Raising a lower bound with cutting planes, one fixed square at a time: one Si–C π bond and one Si–Si σ bond of the molecule CC=[SiH][SiH3] with its Si3–Si4 bond stretched to 3.10 Å

The molecule C₂H₈Si₂ (SMILES CC=[SiH][SiH3], with its heavy atoms numbered from the left), with its Si3–Si4 bond stretched from 2.29 to 3.10 Å. Bond lengths in Å: C2–Si3 1.76. We keep 4 electrons in 4 atom-centred combinations of RHF/6-31G orbitals, and freeze the other 44. They are 1 = sp(Si3→Si4), 2 = sp(Si4→Si3), 3 = p(C2), 4 = p(Si3).

Let a_p and b_p remove an up and a down electron from orbital p, and E_pq = a_p†a_q + b_p†b_q. Then H = Σ h_pq E_pq + ½ Σ (pq|rs) (E_pq E_rs − δ_qr E_ps) is defined by these rounded integrals, with h_pq = h_qp and (pq|rs) = (qp|rs) = (rs|pq). Any others are set to zero. That can drop small repulsion integrals, apart from their mean field, which we add to h. With that and the rounding, this H is only a model of the active space. Energies are in millihartree.
h11 = −1219, h22 = −932, h33 = −975, h44 = −1032, h12 = −131, h34 = −91
(11|11) = 458, (11|22) = 250, (11|33) = 226, (11|44) = 349, (22|22) = 407, (22|33) = 141, (22|44) = 190, (33|33) = 598, (33|44) = 253, (44|44) = 367
(12|12) = 6, (13|13) = 2, (14|14) = 45, (24|24) = 2, (34|34) = 5
(11|12) = 12, (11|34) = −8, (22|12) = 9, (22|34) = −3, (33|12) = −7, (33|34) = −13, (44|12) = 3, (44|34) = −4
(13|14) = −5, (14|24) = 4

E₀ is the lowest energy of this finite-basis H for 4 electrons with total spin 0. ⟨H⟩ is linear in the moments γ_pq = ⟨E_pq⟩ and Γ(pq|rs) = ⟨E_pq E_rs⟩ − δ_qr γ_ps, the spin-free one- and two-electron reduced density matrices (RDMs). As H is real, we can take the state to be real, with γ_pq = γ_qp and Γ(pq|rs) = Γ(rs|pq) = Γ(qp|sr). Minimizing ⟨H⟩ over all values of the moments that meet a chosen set of necessary conditions is a semidefinite program, and gives a lower bound (the variational 2-RDM method, or bootstrap).

Our operators are the excitations E_pq, the triplet excitations M_pq = √6 b_p†a_q, the singlet pairs S_pq = b_q a_p + b_p a_q, the triplet pairs T_pq = √6 a_q a_p, the hole pairs S† and T†, and c_p = √2 a_p and c†. The square roots only clear fractions. Averaging a state over all directions of its spin leaves γ and Γ unchanged, so we always do so, for trial states too. Then γ and Γ determine the averages of our operators' products, through ⟨a_p†a_q⟩ = γ_pq/2, ⟨a_p†b_r†b_s a_q⟩ = [2Γ(pq|rs) + Γ(ps|rq)]/6 and ⟨a_p†a_r†a_s a_q⟩ = [Γ(pq|rs) − Γ(ps|rq)]/6, and the same with a and b exchanged.

The N-representability conditions that we impose are:
- Sum rules, two for the number of electrons and one for the total spin: Σ γ_pp = 4, Σ_r Γ(pq|rr) = 3γ_pq and Σ_r Γ(pr|rq) = 0.
- The square O†O has ⟨O†O⟩ ≥ 0 for every real combination O of the operators in a chosen basis, so that their moment matrix ⟨A†B⟩ is positive semidefinite. It has a block for each type of operator, and the constant 1 counts as type E. Complete blocks give the P (S, T), Q (S†, T†) and G (E, M) conditions.

For a cubic operator O, the three-body terms cancel in the anticommutator {O†, O} = O†O + OO†, which we take as its square. So ⟨{O†, O}⟩ ≥ 0 is one more condition on the same moments (Erdahl). Cubic operators in the basis get blocks of their own, with entries ⟨{A†, B}⟩. The blocks Ec and Ma hold the products E_pq c_r (spin 1/2) and M_pq a_r (spin 3/2), and if complete they give the T2 condition. Sc and Ta hold S_pq c_r (spin 1/2) and T_pq a_r (spin 3/2), and give T1. Not all are independent, as S_pq c_r + S_qr c_p + S_rp c_q = 0.

This H is small enough to diagonalize, so we do that first. To make a trial state, we take the main kets of the exact lowest state, and optimize and round their amplitudes. This trial state, which we don't normalize, gives an upper bound. In its kets, pq creates the singlet pair a_p†b_q† + a_q†b_p†, and pp creates a_p†b_p†.
ψ = 200|12 34⟩ + 148|11 34⟩ + 118|22 34⟩ + 115|12 33⟩ + 111|12 44⟩ + 100|11 33⟩ + 80|11 44⟩ + 74|22 44⟩ + 68|22 33⟩ + 22|14 23⟩ − 7|33 44⟩
Its energy is U ≈ −3073.949, and its correlation energy, counted from the determinant of its most occupied natural orbitals, is 46. The orbitals hold 1.08, 0.92, 1.02 and 0.98 electrons. By the gap we mean U minus the lower bound, and by a gain or loss a rise or fall of the lower bound. We also use E₀ to judge our progress and decide when to stop.

We start with every linear and quadratic operator in the basis. The bound is then −3075.993.

Instead of enlarging the basis, we now add cutting planes: single conditions ⟨{O†, O}⟩ ≥ 0, in which O has up to 4 terms with fixed coefficients. The most violated cut on a few operators is the lowest eigenvector of their moment matrix at the minimizer. We also try 1 − θ times that matrix plus θ times the trial state's, which favours an O that nearly annihilates ψ. The eigenvectors are scaled and rounded to integers.

If the square averages to −v at the minimizer and to s in ψ, then moving the minimizer a fraction v/(v + s) of the way to ψ satisfies the cut. So its gain has the ceiling gap × v/(v + s). At each step we search the cubic operators for small sets that give a violated cut, and shortlist up to ten by cheap estimates that use ψ. We make their cuts for θ = 0, 0.5, 0.8 and 0.95, and discard any that the minimizer satisfies. We try the rest by solving again, and keep the best. Those that we show or work through are picked afterwards: the winner, and a random sample that favours cuts from the same set. Choices are made before rounding, and ties or very near ties are broken arbitrarily. Gains, losses and computed bounds follow from the rounded gaps, so a very small gain or loss shows as zero. Moments, matrix entries, weights and other diagnostics are each rounded from unrounded values, so they can disagree in the last digits, or show as zero when small. Numbers are computed in floating point unless they are called proved. Proved bounds are rounded outwards, and the windows between them come from the printed numbers, as do percentages. By the minimizer we mean the optimal moments, taken near their analytic centre if they aren't unique.

The dual solution is a certificate: it writes ⟨H⟩ as the bound plus nonnegative terms, such as weighted squares. A term's slack is its value in ψ, so the slacks add up to the gap and show where the bound, or ψ, falls short. In a tight certificate, an operator's square can therefore have a large weight only if the operator nearly annihilates ψ. A certificate's split into squares isn't unique, so squares that we quote in different places can come from different splits.

Step 1. The gap is 2.044. We try 15 cuts, and show 6.
Slack in each block or other part of the certificate, leaving out any that rounds to zero: E 0.98, M 0.35, S 0.31, S† 0.28, T 0.06, T† 0.06.
Terms with most slack, taking at most one from each block: the square of E23 − 0.67 E41 + 0.62 E14 + 0.42 E13 + … with weight 15 has 0.8; the square of M22 + 0.99 M44 − 0.71 M21 + 0.7 M33 + … with weight 28 has 0.22; the square of S22† + 0.61 S12† − 0.28 S11† + 0.05 S33† + … with weight 47 has 0.21.
The minimizer has Γ(11|44) = 1.032 (1.045 in ψ) and Γ(14|32) = −0.410 (−0.389 in ψ; coefficient 0 in ⟨H⟩). For A = S14c2, B = S24c1 and C = S11c3,
⟨{A†, A}⟩ = 4 − 2γ11 − 2γ22 − 2γ44 + Γ(11|22) + 2Γ(11|44) + 2Γ(14|41) + Γ(22|44) = 0.4844
⟨{A†, B}⟩ = −2 + γ11 + γ22 + γ44 − Γ(11|44) + Γ(12|21) − Γ(14|41) − Γ(22|44) − Γ(24|42) = 0.671, ⟨{B†, B}⟩ = 4 − 2γ11 − 2γ22 − 2γ44 + Γ(11|22) + Γ(11|44) + 2Γ(22|44) + 2Γ(24|42) = 0.858
⟨{A†, C}⟩ = 2Γ(14|32) = −0.82, ⟨{B†, C}⟩ = −2Γ(12|34) − 2Γ(14|32) = −0.975, ⟨{C†, C}⟩ = 8 − 8γ11 − 4γ33 + 4Γ(11|11) + 4Γ(11|33) = 1.42
In ψ, these entries are 0.50552; 0.64577, 0.84537; −0.7784, −0.93485, 1.3978.
θ | O | ⟨{O†, O}⟩ | in ψ | ceiling | gain
0 | 4A − 2B + C | −0.79 | 0.047 | 1.93 | 1.047
0.8 | 11A − 6B + 2C | −6.1 | 0.14 | 2.00 | 1.127
0.95 | 12A − 7B + 2C | −7.3 | 0.13 | 2.01 | 1.025
0.8 | 2 E14c3 − E13c4 + E23c3 | −0.20 | 0.017 | 1.88 | 1.033
0.8 | 14 M11a2 − 5 M41a3 + 4 M42a4 | −8.3 | 0.46 | 1.94 | 0.980
0 | 4 S14c3 − 2 S13c4 + S44c2 | −0.79 | 0.047 | 1.93 | 1.069
We keep the square of 11 S14c2 − 6 S24c1 + 2 S11c3. To see why S14c2 and S24c1 go together, note that (S14c2)†|12 34⟩ = (S24c1)†|12 34⟩ and (S14c2)†|14 23⟩ = −2 (S24c1)†|12 34⟩. In ψ, |12 34⟩ and |14 23⟩ have amplitudes 200 and 22, so they cancel in the adjoint of S14c2 − 0.78 S24c1. Its square averages to 0.012 in ψ, against 0.51 for S14c2 alone.

Step 2. The gap is 0.917. We try 21 cuts, and show 8.
The minimizer has Γ(34|44) = 0.420 (0.426 in ψ; coefficient −8 in ⟨H⟩) and Γ(33|44) = 0.731 (0.736 in ψ). For A = S44c3, B = S33c4 and C = S12c4,
⟨{A†, A}⟩ = 8 − 4γ33 − 8γ44 + 4Γ(33|44) + 4Γ(44|44) = 0.0003
⟨{A†, B}⟩ = 4γ34 − 4Γ(33|34) − 4Γ(34|44) = 0.0129, ⟨{B†, B}⟩ = 8 − 8γ33 − 4γ44 + 4Γ(33|33) + 4Γ(33|44) = 0.000
⟨{A†, C}⟩ = −2Γ(13|24) − 2Γ(14|23) = −0.146, ⟨{B†, C}⟩ = 4Γ(13|23) = −0.047, ⟨{C†, C}⟩ = 4 − 2γ11 − 2γ22 − 2γ44 + 2Γ(11|22) + Γ(11|44) + 2Γ(12|21) + Γ(22|44) = 2.63
In ψ, these entries are 0.001335; 0, 0.00133; −0.036, −0.0212, 2.64.
θ | O | ⟨{O†, O}⟩ | in ψ | ceiling | gain
0 | 16A − 12B + C | −5.8 | 2.5 | 0.64 | 0.174
0.5 | 24A − 19B + C | −14 | 3.0 | 0.76 | 0.237
0.8 | 39A − 31B + C | −37 | 4.5 | 0.82 | 0.259
0.95 | 2A − B | −0.050 | 0.0067 | 0.81 | 0.176
0.95 | 24 M23a4 − 15 M13a4 + 3 M41a3 − 2 M42a4 | −11 | 0.5 | 0.88 | 0.370
0.8 | 17 S22c1 + 15 S11c2 − 3 S44c2 + 2 S34c1 | −10 | 0.7 | 0.86 | 0.396
0.8 | 26 S33c4 − 25 S44c3 + 3 S11c3 − 2 S12c4 | −25 | 1.4 | 0.87 | 0.323
0.5 | S33c4 − S44c3 | −0.026 | 0.0027 | 0.83 | 0.182
We keep the square of 17 S22c1 + 15 S11c2 − 3 S44c2 + 2 S34c1.

Step 3. The gap is 0.521. We try 27 cuts, and show 8.
The minimizer has Γ(24|24) = −0.010 (−0.003 in ψ; coefficient 2 in ⟨H⟩) and Γ(24|42) = −0.364 (−0.372 in ψ; coefficient 2 in ⟨H⟩). For A = M23a4, B = M32a4, C = M42a3 and D = M31a3,
⟨{A†, A}⟩ = 3γ22 − 2Γ(22|33) − 2Γ(22|44) − Γ(23|32) − Γ(24|42) + Γ(33|44) − Γ(34|43) = 0.0001
⟨{A†, B}⟩ = −3Γ(23|23) = 0.0252, ⟨{B†, B}⟩ = 3γ33 − 2Γ(22|33) + Γ(22|44) − Γ(23|32) − Γ(24|42) − 2Γ(33|44) − Γ(34|43) = 0.855
⟨{A†, C}⟩ = 3Γ(24|24) = −0.030, ⟨{B†, C}⟩ = −3Γ(34|34) = −0.788, ⟨{C†, C}⟩ = 3γ44 + Γ(22|33) − 2Γ(22|44) − Γ(23|32) − Γ(24|42) − 2Γ(33|44) − Γ(34|43) = 0.733
⟨{A†, D}⟩ = Γ(13|24) + 2Γ(14|23) = 0.066, ⟨{B†, D}⟩ = Γ(12|34) − Γ(14|32) = 1.255, ⟨{C†, D}⟩ = −2Γ(12|43) − Γ(13|42) = −1.132, ⟨{D†, D}⟩ = 3γ33 − Γ(11|33) − 2Γ(13|31) − 3Γ(33|33) = 2.01
In ψ, these entries are 0.0010; 0.0106, 0.8382; −0.00973, −0.788, 0.7473; 0.0255, 1.2458, −1.1537, 2.027.
θ | O | ⟨{O†, O}⟩ | in ψ | ceiling | gain
0 | 5A + 3B + 2C − D | −0.32 | 0.14 | 0.36 | 0.040
0.5 | 7A + 4B + 3C − D | −0.64 | 0.085 | 0.46 | 0.071
0.8 | 11A + 5B + 4C − D | −1.2 | 0.06 | 0.50 | 0.082
0.95 | 40A + 13B + 9C − 3D | −10 | 0.7 | 0.49 | 0.082
0 | 24 M41a2 + M11a3 − M12a3 | −2.1 | 1.4 | 0.31 | 0.050
0.95 | 16 S22c1 − 15 S11c2 − S23c4 | −2.7 | 0.32 | 0.47 | 0.051
0 | 13 S11c3 − 11 S22c3 + 5 S14c2 − 2 S12c3 | −2.6 | 0.35 | 0.46 | 0.061
0 | 22 S44c3 − 2 S14c2 + S11c4 | −2.3 | 1.7 | 0.30 | 0.038
We keep the square of 11 M23a4 + 5 M32a4 + 4 M42a3 − M31a3. Note that (M42a3)†|12 44⟩ = −(M32a4)†|12 33⟩. These kets have amplitudes 111 and 115 in ψ, so they cancel in the adjoint of M42a3 + 0.97 M32a4. Its square averages to 0.0073 in ψ, against 0.75 for M42a3 alone.

Step 4. The gap is 0.439. We try 28 cuts, and show 6.
Slack by part: E 0.152, M 0.049, S 0.049, S† 0.095, cuts 0.094.
Terms with most slack: the square of E44 + 0.86 E22 + 0.7 E11 − 2.61 + … with weight 144 has 0.09; the square of S22† + 0.65 S12† − 0.5 S44† + 0.36 S33† + … with weight 24 has 0.07; the square of S22c1 + 0.88 S11c2 − 0.18 S44c2 + 0.12 S34c1 with weight 18 has 0.05.
The minimizer has Γ(22|22) = 0.2557 (0.2585 in ψ). For A = S22c1, B = S24c3 and C = S33c2,
⟨{A†, A}⟩ = 8 − 4γ11 − 8γ22 + 4Γ(11|22) + 4Γ(22|22) = 0.00002
⟨{A†, B}⟩ = 2Γ(13|24) = 0.0295, ⟨{B†, B}⟩ = 4 − 2γ22 − 2γ33 − 2γ44 + Γ(22|33) + 2Γ(22|44) + 2Γ(24|42) + Γ(33|44) = 0.93
⟨{A†, C}⟩ = −4Γ(13|23) = 0.043, ⟨{B†, C}⟩ = 2γ34 − 2Γ(22|34) − 2Γ(23|42) − 2Γ(33|34) = 0.04, ⟨{C†, C}⟩ = 8 − 4γ22 − 8γ33 + 4Γ(22|33) + 4Γ(33|33) = 0.98
In ψ, these entries are 0.00133; 0.0212, 0.92; 0.0212, 0.04, 1.00.
θ | O | ⟨{O†, O}⟩ | in ψ | ceiling | gain
0 | 24A − B − C | −1.5 | 0.73 | 0.30 | 0.038
0.5 | 29A − B − C | −2.2 | 0.66 | 0.34 | 0.050
0.8 | 35A − B − C | −3.1 | 0.66 | 0.36 | 0.052
0.95 | 39A − B − C | −3.6 | 0.72 | 0.37 | 0.051
0.95 | 37 M31a2 − M12a4 | −2.1 | 0.85 | 0.31 | 0.020
0.8 | 34 S33c4 + 7 S23c1 − 6 S13c2 + S11c3 | −6.3 | 0.53 | 0.40 | 0.014
We keep the square of 35 S22c1 − S24c3 − S33c2.

Step 5. The gap is 0.387. We try 16 cuts, and show 7.
The minimizer has Γ(11|34) = 0.951 (0.945 in ψ; coefficient −16 in ⟨H⟩) and Γ(11|33) = 1.115 (1.106 in ψ). For A = M41a2, B = M31a2, C = M12a3 and D = M21a3,
⟨{A†, A}⟩ = 3γ44 + Γ(11|22) − 2Γ(11|44) − Γ(12|21) − Γ(14|41) − 2Γ(22|44) − Γ(24|42) = 0.00125
⟨{A†, B}⟩ = 3γ34 − 2Γ(11|34) − Γ(13|41) − 2Γ(22|34) − Γ(23|42) = −0.0026, ⟨{B†, B}⟩ = 3γ33 + Γ(11|22) − 2Γ(11|33) − Γ(12|21) − Γ(13|31) − 2Γ(22|33) − Γ(23|32) = 0.0009
⟨{A†, C}⟩ = 3Γ(13|14) = 0.0232, ⟨{B†, C}⟩ = 3Γ(13|13) = −0.020, ⟨{C†, C}⟩ = 3γ11 − 2Γ(11|22) − 2Γ(11|33) − Γ(12|21) − Γ(13|31) + Γ(22|33) − Γ(23|32) = 0.947
⟨{A†, D}⟩ = −3Γ(23|24) = −0.0146, ⟨{B†, D}⟩ = −3Γ(23|23) = 0.0206, ⟨{C†, D}⟩ = −3Γ(12|12) = −0.973, ⟨{D†, D}⟩ = 3γ22 − 2Γ(11|22) + Γ(11|33) − Γ(12|21) − Γ(13|31) − 2Γ(22|33) − Γ(23|32) = 1.060
In ψ, these entries are 0.00100; 0, 0.0010; 0.02117, −0.01144, 0.9574; −0.01688, 0.01058, −0.9736, 1.0483.
θ | O | ⟨{O†, O}⟩ | in ψ | ceiling | gain
0 | 6A + 5B − C − D | −0.14 | 0.077 | 0.250 | 0.024
0.5 | 38A + 23B − 5C − 4D | −4.1 | 1.5 | 0.283 | 0.016
0.8 | 40A + 7B − 5C − 4D | −2.1 | 0.55 | 0.31 | 0.011
0.95 | M31a2 + M41a2 | −0.0030 | 0.0020 | 0.232 | 0.007
0 | 37 M41a3 + 31 M31a4 + 5 M32a3 − 4 M42a3 | −3.3 | 1.6 | 0.261 | 0.020
0.8 | 28 S44c3 + 7 S11c4 − 6 S22c4 − S11c3 | −1.4 | 0.06 | 0.37 | 0.009
0.8 | S33c4 − S44c3 | −0.0040 | 0.0027 | 0.231 | 0.007
We keep the square of 6 M41a2 + 5 M31a2 − M12a3 − M21a3.

Step 6. The gap is 0.363. We try 13 cuts, and show 3.
The minimizer has Γ(11|33) = 1.114 (1.106 in ψ). For A = M21a3, B = M12a3, C = M11a3 and D = M11a4,
⟨{A†, A}⟩ = 3γ22 − 2Γ(11|22) + Γ(11|33) − Γ(12|21) − Γ(13|31) − 2Γ(22|33) − Γ(23|32) = 1.0568
⟨{A†, B}⟩ = −3Γ(12|12) = −0.97325, ⟨{B†, B}⟩ = 3γ11 − 2Γ(11|22) − 2Γ(11|33) − Γ(12|21) − Γ(13|31) + Γ(22|33) − Γ(23|32) = 0.9505
⟨{A†, C}⟩ = 3γ12 − 3Γ(11|12) − 2Γ(12|33) − Γ(13|32) = −0.1924, ⟨{B†, C}⟩ = −3Γ(11|12) + Γ(12|33) − Γ(13|32) = −0.1267, ⟨{C†, C}⟩ = 3γ11 − 3Γ(11|11) − Γ(11|33) − 2Γ(13|31) = 1.810
⟨{A†, D}⟩ = −2Γ(12|34) − Γ(14|32) = −1.326, ⟨{B†, D}⟩ = Γ(12|43) − Γ(13|42) = 1.2076, ⟨{C†, D}⟩ = −Γ(11|34) − 2Γ(13|41) = 0.002, ⟨{D†, D}⟩ = 3γ11 − 3Γ(11|11) − Γ(11|44) − 2Γ(14|41) = 2.16
In ψ, these entries are 1.04833; −0.973624, 0.95736; −0.17626, −0.13078, 1.8168; −1.32406, 1.22026, 0.0018, 2.157.
θ | O | ⟨{O†, O}⟩ | in ψ | ceiling | gain
0 | 40A + 37B + 7C + 4D | −5.6 | 0.71 | 0.32 | 0.025
0.8 | 40 S22c4 − 37 S11c4 − 14 S14c2 − 4 S12c3 | −8.6 | 0.60 | 0.34 | 0.019
0.5 | 24 S44c2 − 21 S33c2 + 5 S13c4 + 2 S44c1 | −2.1 | 0.16 | 0.34 | 0.025
We keep the square of 40 M21a3 + 37 M12a3 + 7 M11a3 + 4 M11a4. Note that M12a3|22 34⟩ = −M21a3|11 34⟩. These kets have amplitudes 118 and 148 in ψ, so they cancel in M12a3 + 0.8 M21a3. Its square averages to 0.070 in ψ, against 1.0 for M12a3 alone.

Step 7. The gap is 0.338. We try 19 cuts, and show 8.
The minimizer has Γ(11|44) = 1.041 (1.045 in ψ) and Γ(24|42) = −0.378 (−0.372 in ψ; coefficient 2 in ⟨H⟩). For A = S14c2, B = S24c1, C = S11c3 and D = S11c4,
⟨{A†, A}⟩ = 4 − 2γ11 − 2γ22 − 2γ44 + Γ(11|22) + 2Γ(11|44) + 2Γ(14|41) + Γ(22|44) = 0.51398
⟨{A†, B}⟩ = −2 + γ11 + γ22 + γ44 − Γ(11|44) + Γ(12|21) − Γ(14|41) − Γ(22|44) − Γ(24|42) = 0.649896, ⟨{B†, B}⟩ = 4 − 2γ11 − 2γ22 − 2γ44 + Γ(11|22) + Γ(11|44) + 2Γ(22|44) + 2Γ(24|42) = 0.83324
⟨{A†, C}⟩ = 2Γ(14|32) = −0.7796, ⟨{B†, C}⟩ = −2Γ(12|34) − 2Γ(14|32) = −0.92863, ⟨{C†, C}⟩ = 8 − 8γ11 − 4γ33 + 4Γ(11|11) + 4Γ(11|33) = 1.4032
⟨{A†, D}⟩ = 2γ12 − 2Γ(11|12) + 2Γ(14|42) = −0.073, ⟨{B†, D}⟩ = 2γ12 − 2Γ(11|12) − 2Γ(12|44) − 2Γ(14|42) = −0.098, ⟨{C†, D}⟩ = −4γ34 + 4Γ(11|34) = 0.292, ⟨{D†, D}⟩ = 8 − 8γ11 − 4γ44 + 4Γ(11|11) + 4Γ(11|44) = 1.27
In ψ, these entries are 0.505515; 0.64577, 0.84537; −0.77841, −0.93485, 1.3978; −0.0782, −0.1052, 0.2693, 1.276.
θ | O | ⟨{O†, O}⟩ | in ψ | ceiling | gain
0 | 29A − 17B + 5C − D | −1.6 | 0.39 | 0.272 | 0.010
0.5 | 33A − 19B + 6C − D | −2.1 | 0.31 | 0.295 | 0.012
0.8 | 40A − 23B + 7C − D | −2.9 | 0.33 | 0.30 | 0.017
0.95 | 40A − 22B + 7C − D | −1.3 | 1.1 | 0.183 | 0.025
0.95 | 5 M13a4 − M11a2 | −0.028 | 0.013 | 0.231 | 0.003
0.8 | 40 M31a4 + 40 M41a3 + 23 M11a2 + 2 M32a4 | −3.4 | 0.17 | 0.32 | 0.007
0.8 | 40 M43a4 + 8 M11a3 − 7 M12a4 − M12a3 | −1.9 | 0.28 | 0.295 | 0.010
0.8 | 4 M31a2 − M33a4 | −0.023 | 0.011 | 0.229 | 0.005
We keep the square of 40 S14c2 − 22 S24c1 + 7 S11c3 − S11c4.

Step 8. The gap is 0.313. We try 22 cuts, and show 6.
Slack by part: E 0.114, M 0.038, S 0.016, S† 0.046, cuts 0.099.
Terms with most slack: the square of E44 + 0.6 E11 + 0.51 E22 − 2.15 + … with weight 209 has 0.06; the square of S22c1 + 0.88 S11c2 − 0.18 S44c2 + 0.12 S34c1 with weight 14 has 0.036; the square of S14c2 − 0.55 S24c1 + 0.17 S11c3 − 0.03 S11c4 with weight 37 has 0.025.
The minimizer has Γ(23|32) = −0.534 (−0.542 in ψ; coefficient 0 in ⟨H⟩) and Γ(13|24) = 0.021 (0.011 in ψ; coefficient 0 in ⟨H⟩). For A = M31a2 and B = M33a4,
⟨{A†, A}⟩ = 3γ33 + Γ(11|22) − 2Γ(11|33) − Γ(12|21) − Γ(13|31) − 2Γ(22|33) − Γ(23|32) = 0.00103
⟨{A†, B}⟩ = Γ(13|24) − Γ(14|23) = 0.00569, ⟨{B†, B}⟩ = 3γ33 − 3Γ(33|33) − Γ(33|44) − 2Γ(34|43) = 0.0136
In ψ, these entries are 0.0010; 0.00315, 0.0198.
θ | O | ⟨{O†, O}⟩ | in ψ | ceiling | gain
0 | 3A − B | −0.011 | 0.010 | 0.164 | 0.004
0.5 | 4A − B | −0.015 | 0.011 | 0.181 | 0.003
0.8 | 5A − B | −0.018 | 0.013 | 0.182 | 0.002
0 | 31 S23c1 − 19 S13c2 + 5 S22c4 + S22c3 | −1.6 | 1.0 | 0.193 | 0.002
0 | 17 S33c4 − S13c2 | −0.21 | 0.51 | 0.091 | 0.001
0.5 | 40 S44c2 − 36 S33c2 + 8 S13c4 + 3 S33c1 | −3.2 | 0.53 | 0.269 | 0.009
We keep the square of 40 S44c2 − 36 S33c2 + 8 S13c4 + 3 S33c1. Note that (S33c2)†|12 44⟩ = (S44c2)†|12 33⟩. These kets have amplitudes 111 and 115 in ψ, so they cancel in the adjoint of S33c2 − 0.97 S44c2. Its square averages to 0.010 in ψ, against 1.0 for S33c2 alone.

Step 9. The gap is 0.304. We try 19 cuts, and show 7.
The minimizer has Γ(24|42) = −0.392 (−0.372 in ψ; coefficient 2 in ⟨H⟩). For A = M43a4, B = M11a3, C = M22a3 and D = M21a4,
⟨{A†, A}⟩ = 3γ44 − Γ(33|44) − 2Γ(34|43) − 3Γ(44|44) = 0.0110
⟨{A†, B}⟩ = Γ(11|44) + 2Γ(14|41) = −0.1328, ⟨{B†, B}⟩ = 3γ11 − 3Γ(11|11) − Γ(11|33) − 2Γ(13|31) = 1.8551
⟨{A†, C}⟩ = Γ(22|44) + 2Γ(24|42) = 0.1438, ⟨{B†, C}⟩ = −Γ(11|22) − 2Γ(12|21) = −1.9879, ⟨{C†, C}⟩ = 3γ22 − 3Γ(22|22) − Γ(22|33) − 2Γ(23|32) = 2.132
⟨{A†, D}⟩ = −Γ(12|43) − 2Γ(13|42) = 0.0543, ⟨{B†, D}⟩ = −2Γ(12|43) − Γ(13|42) = −1.1543, ⟨{C†, D}⟩ = Γ(12|43) − Γ(13|42) = 1.2086, ⟨{D†, D}⟩ = 3γ22 − 2Γ(11|22) + Γ(11|44) − Γ(12|21) − Γ(14|41) − 2Γ(22|44) − Γ(24|42) = 0.955
In ψ, these entries are 0.01978; −0.16004, 1.81684; 0.17982, −1.97688, 2.1567; 0.0665, −1.1537, 1.2203, 0.9574.
θ | O | ⟨{O†, O}⟩ | in ψ | ceiling | gain
0 | 20A + 12B + 8C + 3D | −1.4 | 0.83 | 0.191 | 0.007
0.5 | 23A + 14B + 9C + 4D | −1.8 | 0.66 | 0.222 | 0.010
0.8 | 21A + 13B + 8C + 4D | −1.2 | 0.25 | 0.252 | 0.014
0.5 | 29 M11a2 + 7 M31a4 + 6 M42a4 | −1.0 | 0.63 | 0.187 | 0.004
0.8 | 29 M43a4 + 5 M11a3 + 4 M21a4 | −1.2 | 0.25 | 0.252 | 0.014
0.5 | 35 M43a4 − 5 M22a3 + 4 M21a4 | −1.4 | 0.35 | 0.243 | 0.013
0.5 | 14 S14c2 − 9 S24c1 + 2 S22c3 | −0.61 | 0.22 | 0.223 | 0.010
We keep the square of 21 M43a4 + 13 M11a3 + 8 M22a3 + 4 M21a4. Note that M11a3|12 34⟩ = −M22a3|12 34⟩ and M11a3|14 23⟩ = M22a3|12 34⟩. In ψ, |12 34⟩ and |14 23⟩ have amplitudes 200 and 22, so they cancel in M11a3 + 0.89 M22a3. Its square averages to 0.006 in ψ, against 1.8 for M11a3 alone.

Step 10. The gap is 0.290. We try 16 cuts, and show 7.
The minimizer has γ22 = 0.928 (0.924 in ψ). For A = S22c1, B = S24c3 and C = S33c1,
⟨{A†, A}⟩ = 8 − 4γ11 − 8γ22 + 4Γ(11|22) + 4Γ(22|22) = 0.00181
⟨{A†, B}⟩ = 2Γ(13|24) = 0.0399, ⟨{B†, B}⟩ = 4 − 2γ22 − 2γ33 − 2γ44 + Γ(22|33) + 2Γ(22|44) + 2Γ(24|42) + Γ(33|44) = 0.916
⟨{A†, C}⟩ = 4Γ(23|23) = −0.0288, ⟨{B†, C}⟩ = −2Γ(12|34) − 2Γ(14|32) = −0.932, ⟨{C†, C}⟩ = 8 − 4γ11 − 8γ33 + 4Γ(11|33) + 4Γ(33|33) = 1.12
In ψ, these entries are 0.001335; 0.02117, 0.9154; −0.0141, −0.9349, 1.118.
θ | O | ⟨{O†, O}⟩ | in ψ | ceiling | gain
0 | 40A − 5B − 3C | −1.1 | 2.0 | 0.103 | 0.001
0.5 | 28A − 3B − 2C | −0.52 | 0.56 | 0.140 | 0.001
0.8 | 32A − 3B − 2C | −0.58 | 0.60 | 0.143 | 0.001
0.95 | 35A − 3B − 2C | −0.59 | 0.66 | 0.137 | 0.001
0.5 | 18 M12a3 + 17 M21a3 + 13 M43a4 + 4 M11a3 | −0.40 | 2.5 | 0.040 | 0.000
0.8 | 31 S22c4 − 29 S11c4 − 11 S14c2 + 5 S13c2 | −3.3 | 0.26 | 0.269 | 0.006
0.5 | 33 S22c1 − 3 S24c3 − 2 S44c1 | −0.62 | 0.90 | 0.118 | 0.001
We keep the square of 31 S22c4 − 29 S11c4 − 11 S14c2 + 5 S13c2.

Step 11. The gap is 0.284. We try 9 cuts, and show 7.
The minimizer has Γ(13|24) = 0.020 (0.011 in ψ; coefficient 0 in ⟨H⟩) and Γ(23|32) = −0.538 (−0.542 in ψ; coefficient 0 in ⟨H⟩). For A = M23a4 and B = M21a2,
⟨{A†, A}⟩ = 3γ22 − 2Γ(22|33) − 2Γ(22|44) − Γ(23|32) − Γ(24|42) + Γ(33|44) − Γ(34|43) = 0.001379
⟨{A†, B}⟩ = Γ(13|24) − Γ(14|23) = 0.00557, ⟨{B†, B}⟩ = 3γ22 − Γ(11|22) − 2Γ(12|21) − 3Γ(22|22) = 0.01807
In ψ, these entries are 0.00100; 0.00315, 0.0198.
θ | O | ⟨{O†, O}⟩ | in ψ | ceiling | gain
0 | 3A − B | −0.0029 | 0.010 | 0.064 | 0.000
0.5 | 4A − B | −0.0044 | 0.011 | 0.081 | 0.000
0.8 | 5A − B | −0.0032 | 0.013 | 0.056 | 0.000
0.5 | 15 M21a4 + 14 M12a4 − 14 M33a4 − 2 M21a3 | −0.47 | 1.3 | 0.075 | 0.002
0 | 38 M41a3 + 34 M31a4 + 4 M32a3 + 3 M32a4 | −0.33 | 0.30 | 0.149 | 0.002
0 | 32 S11c3 − 30 S22c3 + 9 S13c2 + 5 S24c1 | −0.56 | 0.66 | 0.130 | 0.000
0.5 | 40 S44c2 − 34 S33c2 − 5 S34c1 + 3 S44c1 | −1.4 | 0.09 | 0.267 | 0.009
We keep the square of 40 S44c2 − 34 S33c2 − 5 S34c1 + 3 S44c1.

Steps 12 to 14, showing only what we keep:
step | gap | θ | O | ⟨{O†, O}⟩ | in ψ | ceiling | gain
12 | 0.275 | 0 | 5 S22c1 + 2 S11c2 + S23c4 − S24c3 | −0.038 | 0.035 | 0.143 | 0.004
13 | 0.271 | 0 | 14 M21a4 − 14 M33a4 + 13 M12a4 − 2 M21a3 | −0.37 | 1.4 | 0.057 | 0.001
14 | 0.270 | 0 | 40 S44c2 − 34 S33c2 − 5 S34c1 + 4 S44c1 | −0.89 | 1.4 | 0.105 | 0.002

With 14 cuts, the bound is −3074.217 and the gap is 0.268. We stop here, because our limited search finds no candidate that gains much, though a wider one might. These are the cuts' weights in the final certificate, and what each is now worth:
step | gain when added | weight now | loss if removed now
1 | 1.127 | 0 | 0.000
2 | 0.396 | 0.013 | 0.002
3 | 0.082 | 0 | 0.000
4 | 0.052 | 0.024 | 0.040
5 | 0.024 | 0.33 | 0.016
6 | 0.025 | 0.0031 | 0.002
7 | 0.025 | 0.020 | 0.022
8 | 0.009 | 0 | 0.000
9 | 0.014 | 0.011 | 0.006
10 | 0.006 | 0.011 | 0.010
11 | 0.009 | 0.0060 | 0.005
12 | 0.004 | 0.20 | 0.005
13 | 0.001 | 0.0094 | 0.002
14 | 0.002 | 0.0029 | 0.002
Putting the cuts' terms into the basis instead (31 more operators), so that the solver can choose the coefficients, leaves a gap of 0.121.

For comparison, we can always take the most violated cut that we find, with θ = 0. To offset the factors √6, we divide the violations in blocks Ma and Ta by 1.5 before comparing them. That gives these cuts and gaps: 8 E41c2 − 6 E42c1 − 2 E13c2 − E12c3 → 1.657; 4 S14c3 − 2 S13c4 + S44c2 → 0.975; 8 S11c2 + 7 S22c1 − 3 S44c2 + 2 S34c1 → 0.727; 21 S44c3 + 8 S22c3 − 7 S11c3 + 3 S11c4 → 0.691; 23 S33c4 − 19 S44c3 + 3 S11c3 − 2 S12c4 → 0.623; 8 S22c1 − 4 S33c1 + 3 S44c1 + S34c2 → 0.556; 11 S14c2 − 6 S24c1 + 2 S22c3 → 0.504; 13 S44c1 − 11 S33c1 + 7 S14c3 + 6 S44c2 → 0.488; 10 S33c1 − 8 S44c1 + 4 S23c4 − S44c2 → 0.452; 26 E41c2 − 17 E42c1 + 7 E32c2 − E23c2 → 0.415. After as many cuts, the search above had 0.284.

Completing every cubic block would leave a gap of 0.022.

The sum-of-squares certificate for the conditions that we chose, rounded to rational numbers and verified in exact arithmetic, proves E₀ ≥ −3074.218.

With the trial state, we have proved −3074.218 ≤ E₀ ≤ −3073.949, a window of 0.269, or 0.58% of ψ's correlation energy. Our earlier diagonalization gave E₀ ≈ −3073.965, so the lower bound is off by 0.253 and the upper by 0.016.